Exactly solvable pieces for the SU(3) Heisenberg model on a six-coordinated hexagonal net, J = (1, 1/4, 3/4)

SU(3) spins, each with three colours, sit on an infinite six-coordinated hexagonal net. Its 3D cell has six sites (A1 to A6), and A2(−1,−1,0) is A2 shifted by (−1,−1,0) cells. Each cell's 18 bonds form three symmetry classes:
class 1, J₁ = 1: A1–A2, A1–A2(−1,−1,0), A3–A6, A3–A6(1,0,0), A4–A5, A4–A5(0,1,0) (making chains)
class 2, J₂ = 1/4: A1–A1(1,1,0), A2–A2(1,1,0), A3–A3(1,0,0), A4–A4(0,1,0), A5–A5(0,1,0), A6–A6(1,0,0) (making chains)
class 3, J₃ = 3/4: A1–A3, A1–A3(0,−1,0), A2–A4, A2–A4(1,0,0), A5–A6(1,0,1), A5–A6(0,−1,1) (making chains)
H = Σ J Pᵢⱼ counts each bond once, and Pᵢⱼ swaps two sites' colours. Bound the ground-state energy per site, e.

Decimal bounds are rounded outwards (lower ones down, upper ones up). Gaps and percentages come from the printed numbers.

Let pₖ be the mean of ⟨P⟩ over class k. The classes have 1, 1 and 1 bonds per site, so e = p₁ + (1/4)p₂ + (3/4)p₃. An operator inequality on a small piece, averaged over its symmetry copies, constrains p₁, p₂ and p₃ in any state. Minimizing e under such constraints gives a lower bound. A piece's sites are numbered as listed. The sum C of all swaps within a set equals Σ (column − row) over the boxes of its Young diagram, which has at most three rows, and subsets' diagrams combine by the Littlewood–Richardson rule. Diagrams are given by row lengths, in the order of the C terms.

Single bonds allow −1 ≤ p₁, p₂, p₃ ≤ 1, so e ≥ −2, with the optimum p = (−1, −1, −1).

Stars.
(a) On the four-arm star {A1, A2, A3, A3(0,−1,0), A2(−1,−1,0)}, P₁₂+P₁₃+P₁₄+P₁₅ = C(1…5) − C(2…5) has minimum −2, at [2,2,1] [2,2] (C = −2, 0) and [3,1,1] [3,1] (C = 0, 2), and next −1, at [4,1] [4] (C = 5, 6). Its bonds 1–2, 1–5 (class 1) and 1–3, 1–4 (class 3) give 2p₁ + 2p₃ ≥ −2, which the last optimum's −4 violates.
(b) The four-arm star {A1, A2, A1(1,1,0), A1(−1,−1,0), A2(−1,−1,0)} has the levels of (a). Its bonds 1–2, 1–5 (class 1) and 1–3, 1–4 (class 2) give 2p₁ + 2p₂ ≥ −2, which the last optimum's −4 violates.
By (a) and (b), e = (3/8)(2p₁ + 2p₃) + (1/8)(2p₁ + 2p₂) ≥ −3/4 − 1/4 = −1, now at p = (−1, 0, 0).

Simplices gain nothing, as p = (−1, 0, 0) still satisfies the one inequality kept for these pieces: 2p₁ + p₂ ≥ −3, from equal weights on the triangle {A1, A2, A1(1,1,0)}.

Complete multipartite pieces.
(c) On the square {A1, A2, A1(1,1,0), A2(−1,−1,0)} (opposite corners first), P₁₃+P₁₄+P₂₃+P₂₄ = C(1…4) − C(3,4) − C(1,2) has minimum −2, at [2,1,1] [2] [1,1] (C = −2, 1, −1) and [2,2] [2] [2] (C = 0, 1, 1), up to swapping like groups of sites, and next 0, for example at [2,1,1] [1,1] [1,1] (C = −2, −1, −1). Its bonds 1–4, 2–3 (class 1) and 1–3, 2–4 (class 2) give 2p₁ + 2p₂ ≥ −2, which the last optimum's −2 just meets.
They gain nothing, as p = (−1, 0, 0) still satisfies both inequalities kept for these pieces. The other is 2p₂ + 2p₃ ≥ −2, from equal weights on the square {A1, A3(1,0,0), A3, A1(1,1,0)} (opposite corners first).

Pieces with weighted inner bonds.
(d) On the triangle {A1, A2, A2(−1,−1,0)}, 2(P₁₂+P₁₃) − P₂₃ = 2C(1…3) − 3C(2,3) has minimum −3, at [1³] [1,1] (C = −3, −1) and [2,1] [2] (C = 0, 1), and next 3, for example at [2,1] [1,1] (C = 0, −1). Its bonds 1–2, 1–3 (class 1) and 2–3 (class 2), counted with their weights, give 4p₁ − p₂ ≥ −3, which the last optimum's −4 violates.
The new optimum also rests on a piece of an earlier kind.
(e) On the six-arm star {A1, A2, A3, A3(0,−1,0), A1(1,1,0), A1(−1,−1,0), A2(−1,−1,0)}, P₁₂+P₁₃+P₁₄+P₁₅+P₁₆+P₁₇ = C(1…7) − C(2…7) has minimum −2, at [3,3,1] [3,3] (C = 1, 3), [4,2,1] [4,2] (C = 3, 5) and [5,1,1] [5,1] (C = 7, 9), and next −1. Its bonds 1–2, 1–7 (class 1), 1–5, 1–6 (class 2) and 1–3, 1–4 (class 3) give 2p₁ + 2p₂ + 2p₃ ≥ −2, which the last optimum's −2 just meets.
By (a), (e) and (d), e = (7/32)(2p₁ + 2p₃) + (5/32)(2p₁ + 2p₂ + 2p₃) + (1/16)(4p₁ − p₂) ≥ −7/16 − 5/16 − 3/16 = −15/16, now at p = (−3/4, 0, −1/4).

Trial states give upper bounds.
A group of n sites, antisymmetrized in n colours, has P = −1 inside. Between groups of n and m sites with s colours in common, ⟨P⟩ = s/(nm).
Colour {A1, A2(−1,−1,0)} with 1,2, {A2, A1(1,1,0)} with 1,3, {A3, A6} with 1,3, {A4, A5(0,1,0)} with 1,2, {A5, A4(0,−1,0)} with 1,3, {A1(0,1,0), A2(−1,0,0)} with 2,3, {A3(0,1,0), A6(0,1,0)} with 1,2, {A4(0,1,0), A5(0,2,0)} with 2,3 and {A3(0,2,0), A6(0,2,0)} with 2,3, and repeat by (1,2,0), (1,−1,0) and (0,0,1). Then p₁ = (9 × (−1) + 9 × 1/4)/18 = −3/8, p₂ = 1/4 and p₃ = 1/4, so e ≤ −1/8 = −0.125.
Colour {A1, A2, A1(1,1,0)} with 1,2,3, {A3, A3(1,0,0), A6(1,0,0)} with 1,2,3, {A4, A4(0,1,0), A5(0,1,0)} with 1,2,3, {A5, A4(0,−1,0), A5(0,−1,0)} with 1,2,3, {A6, A3(−1,0,0), A6(−1,0,0)} with 1,2,3 and {A1(0,1,0), A2(−1,0,0), A2(0,1,0)} with 1,2,3, and repeat by (1,2,0), (1,−1,0) and (0,0,1). Then p₁ = (12 × (−1) + 6 × 1/3)/18 = −5/9, p₂ = (6 × (−1) + 12 × 1/3)/18 = −1/9 and p₃ = 1/3, so e ≤ −1/3 < −0.3333.
Random colours have e = 2/3, and the second state gains 1 on that.

Each row keeps the pieces above it, except in the last column. Gaps run from the exact fractions above to the −1/3 of the second state, relative to that gain.
pieces added | inequalities kept for these pieces (the strongest for each left side) | e ≥ | gap | e ≥ from these and single bonds
single bonds | 6 | −2.0000 | 167% | −2.0000
stars | 16 | −1.0000 | 67% | −1.0000
simplices | 1 | −1.0000 | 67% | −2.0000
complete multipartite pieces | 2 | −1.0000 | 67% | −1.7500
pieces with weighted inner bonds | 23 | −0.9375 | 60% | −1.5000
The last column also rests on:
  4p₁ + 3p₂ + p₃ ≥ −4, from weights 2 (3–4, 3–5) and 1 (1–2, 1–3, 1–4, 1–5) on the 5-site piece {A1, A3, A2, A1(1,1,0), A2(−1,−1,0)}
  for complete multipartite pieces, e = (3/4)p₁ + (3/4)p₃ + (1/8)(2p₁ + 2p₂) ≥ −3/4 − 3/4 − 1/4 = −7/4
  for pieces with weighted inner bonds, e = (5/8)p₃ + (1/8)(4p₁ − p₂) + (1/8)(4p₁ + 3p₂ + p₃) ≥ −5/8 − 3/8 − 1/2 = −3/2
Of the inequalities kept in all rows together, 34 aren't printed above, as no bound in the table needs them.

So −0.9375 ≤ e ≤ −0.3333. The second state leaves slack 14/9 in (a), 4/3 in (e) and 8/9 in (d). Multiplied by 7/32, 5/32 and 1/16, that is 56.3%, 34.5% and 9.2% of the gap of 29/48. With e ≤ −1/3, single bonds and the lettered inequalities force −0.800 ≤ p₁ ≤ 0.556; p₂ ≥ −0.889; p₃ ≤ 0.689.

Varying J₂ alone needs no new inequality. The bound is then a broken line:
J₂ | optimal p | e ≥
0 to 11/16 | (−3/4, 0, −1/4) | −15/16
11/16 to 1 | (−4/5, −1/5, 0) | −4/5 − (1/5)J₂
1 to 2 | (0, −1, 0) | −J₂